BC₃²²⁺ as a zigzag: a lower bound from the local energy, built term by term

An electron moves around these fixed nuclei, with positions (x, y, z) in bohr:
  1: charge 5 at (0.391, 0.134, 0)
  2: charge 6 at (0.181, −0.056, 0)
  3: charge 6 at (−0.099, 0.084, 0)
  4: charge 6 at (−0.309, −0.106, 0)
E is the ground-state energy. In atomic units, without the constant repulsion between the nuclei, H = −∇²/2 + V, where V is the sum over the nuclei of −(charge)/(distance from the nucleus). Write Δ for ∇².
A variational calculation with many Gaussians gives E ≈ −71.97 (computed). The task is to prove a lower bound without a basis set.

Terms that are alike share a coefficient, and are written as sums:
  Σ is over all the nuclei
  Σ_A is over nucleus 1
  Σ_B is over nucleus 2
  Σ_C is over nucleus 3
  Σ_D is over nucleus 4
  Σ_K is over the pair (1, 2), 0.28 apart
  Σ_L is over the pair (2, 3), 0.31 apart
  Σ_M is over the pair (3, 4), 0.28 apart
Inside a sum, a is the electron's distance from the first nucleus and b from the second. So |∇a| = 1 and Δa = 2/a, and c = ∇a·∇b is the cosine of the angle between the directions to the two nuclei. Also r² = x² + y² + z².

The local energy of φ = exp(−S) is
  W = Hφ/φ = V + ΔS/2 − |∇S|²/2.
For any state ψ, integration by parts gives ⟨ψ|H − W|ψ⟩ = ∫|∇ψ − ψ∇φ/φ|²/2 ≥ 0, so E ≥ inf W (Barta's inequality). Here S must be finite inside the region. It may have cusps, but no kink across a surface, which would add a delta function to W. W is concave in the coefficients of S, so optimizing them is a convex problem with one constraint for each configuration, and only a few constraints are active. Adding a multiple of f to S changes W at the rate Δf/2 − ∇S·∇f. It can raise the best bound by at most its coefficient times the sum of these rates, weighted by the active constraints' Lagrange multipliers. Limits are for ε → 0⁺. Where W diverges, the constraint is that its leading coefficient is not negative, and the rates are those of that coefficient. The rates use the printed coefficients. Multipliers and optimized values are only computed. The multipliers add up to 1, apart from those where W diverges, and negligible ones are left out. “Proved” means that W ≥ the bound was verified for all configurations by interval arithmetic on boxes, with 1/r as a coordinate far away, and with each pole bounded through its coefficient. Proved bounds are rounded down, and the gaps and their percentages come from the bounds and E as printed.

Start with S = α Σ_A(a) + β Σ_B(a) + γ Σ_C(a) + δ Σ_D(a), a product of orbitals on all the nuclei. W's poles at the nuclei must not be negative, so α ≥ 5, β ≥ 6, γ ≥ 6 and δ ≥ 6. But far away all the ∇a are parallel, so |∇S|² tends to at least 529, and the best bound is only −529/2. S needs each cusp only near its own nucleus.

Each new term comes from a scan of simple ones, with additive constants sized from the variational calculation. Every candidate in turn is added, with all the coefficients roughly optimized, and one is picked by how close its bound comes to the computed E, with a penalty for a long formula. The other candidates shown are sampled afterwards, favouring those that gain, but leaving out any that beat it or nearly tie. Pairs of the candidates shown are tried too, though some may be skipped. A pair is kept only if it looks clearly better than those tried that include the term picked and have no tiny coefficient. The search also tries dropping a term that it added earlier, or changing any additive constant in it. These tries are reported only when they are adopted.

Round 1. About 380 candidates are tried for a term ηf, including these:
  f = ln(0.5 Σ_A(exp(−12a)) + Σ_B(exp(−12a)) + Σ_C(exp(−12a)) + Σ_D(exp(−12a))).
  f = Σ_K(1/(a + b)), Δf = Σ_K(−2/(a(a + b)²) − 2/(b(a + b)²) + 4(1 + c)/(a + b)³).
  f = ln(Σ(exp(−6a))), for which, with m for the sum, ∇m = Σ((−6 exp(−6a))∇a), Δm = Σ((36 − 12/a) exp(−6a)) and Δf = Δm/m − |∇m|²/m².
  f = Σ_C(a²/(0.5 + a)), Δf = Σ_C(6/(0.5 + a) − 6a/(0.5 + a)² + 2a²/(0.5 + a)³).
  f = Σ_L((a − b)⁴), Δf = Σ_L(8(a − b)³/a − 8(a − b)³/b + 24(1 − c)(a − b)²).
With all the coefficients optimized again:
  f | best η | bound
  ln(0.5 Σ_A(exp(−12a)) + Σ_B(exp(−12a)) + Σ_C(exp(−12a)) + Σ_D(exp(−12a))) | −0.43 | −81
  Σ_K(1/(a + b)) | −0.52 | −245
  ln(Σ(exp(−6a))) | −1.3 | −76
  Σ_C(a²/(0.5 + a)) | −13 | −153
  Σ_L((a − b)⁴) | −46 | −135
Keep ln(Σ(exp(−6a))), so that S = α Σ_A(a) + β Σ_B(a) + γ Σ_C(a) + δ Σ_D(a) + η ln(Σ(exp(−6a))).
With η = −1.3, δ = 0.5, γ = 0.8, β = 0.8 and α = 0.2, E ≥ −76 is proved, which leaves a gap of 4.0 to the computed E.
At the optimum, the active constraints are:
  (1) (−0.09, 0.033, 0.125), 0.14 from nucleus 3: multiplier 0.59
  (2) (0.26, −0.07, 0), 0.080 from nucleus 2: multiplier 0.21
  (3) (−0.19, 0.13, 0), 0.10 from nucleus 3: multiplier 0.2

Round 2. About 330 candidates are tried for a term ζf, including these:
  f = Σ_L(b/(0.05 + a)), Δf = Σ_L(2/(b(0.05 + a)) − 2b/(a(0.05 + a)²) − 2c/(0.05 + a)² + 2b/(0.05 + a)³).
  f = x²/(0.1 + r²)², Δf = 2/(0.1 + r²)² − 28x²/(0.1 + r²)³ + 24r²x²/(0.1 + r²)⁴.
  f = Σ_L(b/(0.5 + a)), Δf = Σ_L(2/(b(0.5 + a)) − 2b/(a(0.5 + a)²) − 2c/(0.5 + a)² + 2b/(0.5 + a)³).
  f = xy/√(0.03 + r²), Δf = 3r²xy/((0.03 + r²)²√(0.03 + r²)) − 7xy/((0.03 + r²)√(0.03 + r²)).
  f = Σ_K(a/(0.2 + b)), Δf = Σ_K(2/(a(0.2 + b)) − 2a/(b(0.2 + b)²) − 2c/(0.2 + b)² + 2a/(0.2 + b)³).
  f = ln(Σ(1/(0.3 + a))), for which, with m for the sum, ∇m = Σ((−1/(0.3 + a)²)∇a), Δm = Σ(2/(0.3 + a)³ − 2/(a(0.3 + a)²)) and Δf = Δm/m − |∇m|²/m².
With all the coefficients optimized again:
  f | rates at (1), (2), (3) | weighted sum | best ζ | bound
  Σ_L(b/(0.05 + a)) | 4.4, −40, 3.4 | −5.1 | no gain (meaning under about 1% of what is left to gain)
  x²/(0.1 + r²)² | 24, −98, −79 | −22 | −0.015 | −75.6
  Σ_L(b/(0.5 + a)) | 1.4, −15, 1.9 | −1.9 | −0.73 | −74.7
  xy/√(0.03 + r²) | 0.41, 4.4, 7.0 | 2.6 | 0.41 | −75.0
  Σ_K(a/(0.2 + b)) | −0.33, 17, 1.5 | 3.7 | 0.12 | −75.4
  ln(Σ(1/(0.3 + a))) | 1.4, −2.0, 2.3 | 0.87 | 1.1 | −75.1
Keep Σ_L(b/(0.5 + a)), so that S = α Σ_A(a) + β Σ_B(a) + γ Σ_C(a) + δ Σ_D(a) + η ln(Σ(exp(−6a))) + ζ Σ_L(b/(0.5 + a)).
With ζ = −0.7, η = −1.15, δ = 0.6, γ = 2.11, β = 0.9 and α = 0.22, E ≥ −74.8 is proved, which leaves a gap of 2.8.

Round 3. About 330 candidates are tried for a term κf, including these:
  f = Σ_M(a/(a + b)), Δf = Σ_M(2/(a(a + b)) − 2(2 + c)/(a + b)² − 2a/(b(a + b)²) + 4a(1 + c)/(a + b)³).
  f = Σ_L(ln(0.03 + ab)), Δf = Σ_L(2a/(b(0.03 + ab)) + 2b/(a(0.03 + ab)) + 2c/(0.03 + ab) − a²/(0.03 + ab)² − b²/(0.03 + ab)² − 2abc/(0.03 + ab)²).
  f = xy/(0.1 + r²)², Δf = 24r²xy/(0.1 + r²)⁴ − 28xy/(0.1 + r²)³.
  f = z²/(0.1 + r²), Δf = 2/(0.1 + r²) − 14z²/(0.1 + r²)² + 8r²z²/(0.1 + r²)³.
  f = Σ_M((a − b)³), Δf = Σ_M(−6a²/b + 30a + 6b²/a − 30b − 12ac + 12bc).
With all the coefficients optimized again:
  f | best κ | bound
  Σ_M(a/(a + b)) | no gain
  Σ_L(ln(0.03 + ab)) | −0.064 | −74.44
  xy/(0.1 + r²)² | 0.012 | −74.61
  z²/(0.1 + r²) | no gain
  Σ_M((a − b)³) | −1.3 | −74.31
Keep Σ_M((a − b)³), so that S = α Σ_A(a) + β Σ_B(a) + γ Σ_C(a) + δ Σ_D(a) + η ln(Σ(exp(−6a))) + ζ Σ_L(b/(0.5 + a)) + κ Σ_M((a − b)³).
With κ = −1.3, ζ = −0.65, η = −1.15, δ = 0.3, γ = 2.23, β = 0.9 and α = 0.33, E ≥ −74.4 is proved, which leaves a gap of 2.4.
At the optimum, the active constraints are:
  (1) (0.28, −0.15, 0), 0.14 from nucleus 2: multiplier 0.33
  (2) (−0.08, −0.06, 0.06), 0.16 from nucleus 3: multiplier 0.25
  (3) (0.08, 0.08, 0), 0.17 from nucleus 2: multiplier 0.19
  (4) (−0.08, 0.14, 0), 0.059 from nucleus 3: multiplier 0.1
  (5) (−0.22, 0.1, 0), 0.12 from nucleus 3: multiplier 0.09
  (6) (−0.37, −0.11, 0), 0.061 from nucleus 4: multiplier 0.04

Round 4. About 330 candidates are tried for a term νf, including these:
  f = x²y²/(0.1 + r²)³, Δf = 2x²/(0.1 + r²)³ + 2y²/(0.1 + r²)³ − 66x²y²/(0.1 + r²)⁴ + 48r²x²y²/(0.1 + r²)⁵.
  f = Σ_D(ln(0.01 + a²)), Δf = Σ_D(6/(0.01 + a²) − 4a²/(0.01 + a²)²).
  f = Σ_B(a²/(0.2 + a)), Δf = Σ_B(6/(0.2 + a) − 6a/(0.2 + a)² + 2a²/(0.2 + a)³).
  f = ln(10 Σ_A(exp(−12a)) + Σ_B(exp(−12a)) + Σ_C(exp(−12a)) + Σ_D(exp(−12a))).
  f = x/(0.1 + r²)², Δf = 24r²x/(0.1 + r²)⁴ − 20x/(0.1 + r²)³.
  f = Σ_B(ln(0.1 + a²)), Δf = Σ_B(6/(0.1 + a²) − 4a²/(0.1 + a²)²).
With all the coefficients optimized again:
  f | rates at (1), (2), (3), (4), (5), (6) | weighted sum | best ν | bound
  x²y²/(0.1 + r²)³ | −22, 0.72, −1.1, −3.8, −11, 1.9 | −8.6 | −0.025 | −74.23
  Σ_D(ln(0.01 + a²)) | −18, 23, −3.8, −24, 17, 91 | 1.9 | 0.013 | −74.29
  Σ_B(a²/(0.2 + a)) | −0.016, 2.4, 3.5, −0.65, −4.3, −7.4 | 0.51 | 0.71 | −74.01
  ln(10 Σ_A(exp(−12a)) + Σ_B(exp(−12a)) + Σ_C(exp(−12a)) + Σ_D(exp(−12a))) | 39, 19, 8.3, −84, 12, −71 | 9.0 | 0.054 | −74.06
  x/(0.1 + r²)² | 87, 410, −470, 95, 170, −140 | 61 | no gain
  Σ_B(ln(0.1 + a²)) | 2.0, 8.5, 14, −3.6, −16, −23 | 2.7 | 0.15 | −73.97
Keep Σ_B(ln(0.1 + a²)), so that S = α Σ_A(a) + β Σ_B(a) + γ Σ_C(a) + δ Σ_D(a) + η ln(Σ(exp(−6a))) + ζ Σ_L(b/(0.5 + a)) + κ Σ_M((a − b)³) + ν Σ_B(ln(0.1 + a²)).
With ν = 0.16, κ = −1, ζ = −0.7, η = −1.143, δ = 0.43, γ = 2.36, β = 0.32 and α = 0.33, E ≥ −74.04 is proved, which leaves a gap of 2.1.
At the optimum, the active constraints are:
  (1) (−0.09, −0.03, 0.13), 0.17 from nucleus 3: multiplier 0.44
  (2) (−0.055, 0.164, 0), 0.091 from nucleus 3: multiplier 0.23
  (3) (0.3, −0.17, 0), 0.16 from nucleus 2: multiplier 0.13
  (4) (0.16, 0.016, 0), 0.075 from nucleus 2: multiplier 0.12
  (5) (−0.375, −0.115, 0), 0.067 from nucleus 4: multiplier 0.08

Round 5. About 320 candidates are tried for a term τf, including these:
  f = ln(2 Σ_A(exp(−8a)) + Σ_B(exp(−8a)) + Σ_C(exp(−8a)) + Σ_D(exp(−8a))).
  f = Σ_K(ln(a + b)), Δf = Σ_K(2/(a(a + b)) + 2/(b(a + b)) − 2(1 + c)/(a + b)²).
  f = Σ_A(1/(0.01 + a²)), Δf = Σ_A(8a²/(0.01 + a²)³ − 6/(0.01 + a²)²).
  f = Σ_A(1/(0.03 + a²)), Δf = Σ_A(8a²/(0.03 + a²)³ − 6/(0.03 + a²)²).
With all the coefficients optimized again:
  f | rates at (1), (2), (3), (4), (5) | weighted sum | best τ | bound
  ln(2 Σ_A(exp(−8a)) + Σ_B(exp(−8a)) + Σ_C(exp(−8a)) + Σ_D(exp(−8a))) | 14.6, −9.27, 31.2, −38.2, −28.2 | 1.5 | 0.52 | −73.55
  Σ_K(ln(a + b)) | −3.62, −0.147, −16.4, 39.0, −13.5 | −0.16 | no gain
  Σ_A(1/(0.01 + a²)) | 48, −0.41, 310, −82, 39 | 55 | 0.0014 | −73.91
  Σ_A(1/(0.03 + a²)) | 39, −6.6, 190, −130, 37 | 28 | 0.0030 | −73.92
Keep ln(2 Σ_A(exp(−8a)) + Σ_B(exp(−8a)) + Σ_C(exp(−8a)) + Σ_D(exp(−8a))), so that S = α Σ_A(a) + β Σ_B(a) + γ Σ_C(a) + δ Σ_D(a) + η ln(Σ(exp(−6a))) + ζ Σ_L(b/(0.5 + a)) + κ Σ_M((a − b)³) + ν Σ_B(ln(0.1 + a²)) + τ ln(2 Σ_A(exp(−8a)) + Σ_B(exp(−8a)) + Σ_C(exp(−8a)) + Σ_D(exp(−8a))).
With τ = 0.5, ν = 0.18, κ = −1.5, ζ = −0.7, η = −1.94, δ = −0.05, γ = 2.43, β = −0.08 and α = 0.1, E ≥ −73.61 is proved, which leaves a gap of 1.6.

In all, S = 0.1 Σ_A(a) − 0.08 Σ_B(a) + 2.43 Σ_C(a) − 0.05 Σ_D(a) − 1.94 ln(Σ(exp(−6a))) − 0.7 Σ_L(b/(0.5 + a)) − 1.5 Σ_M((a − b)³) + 0.18 Σ_B(ln(0.1 + a²)) + 0.5 ln(2 Σ_A(exp(−8a)) + Σ_B(exp(−8a)) + Σ_C(exp(−8a)) + Σ_D(exp(−8a)))
gives E ≥ −73.61. The gap is 2.3% of the binding energy, −E.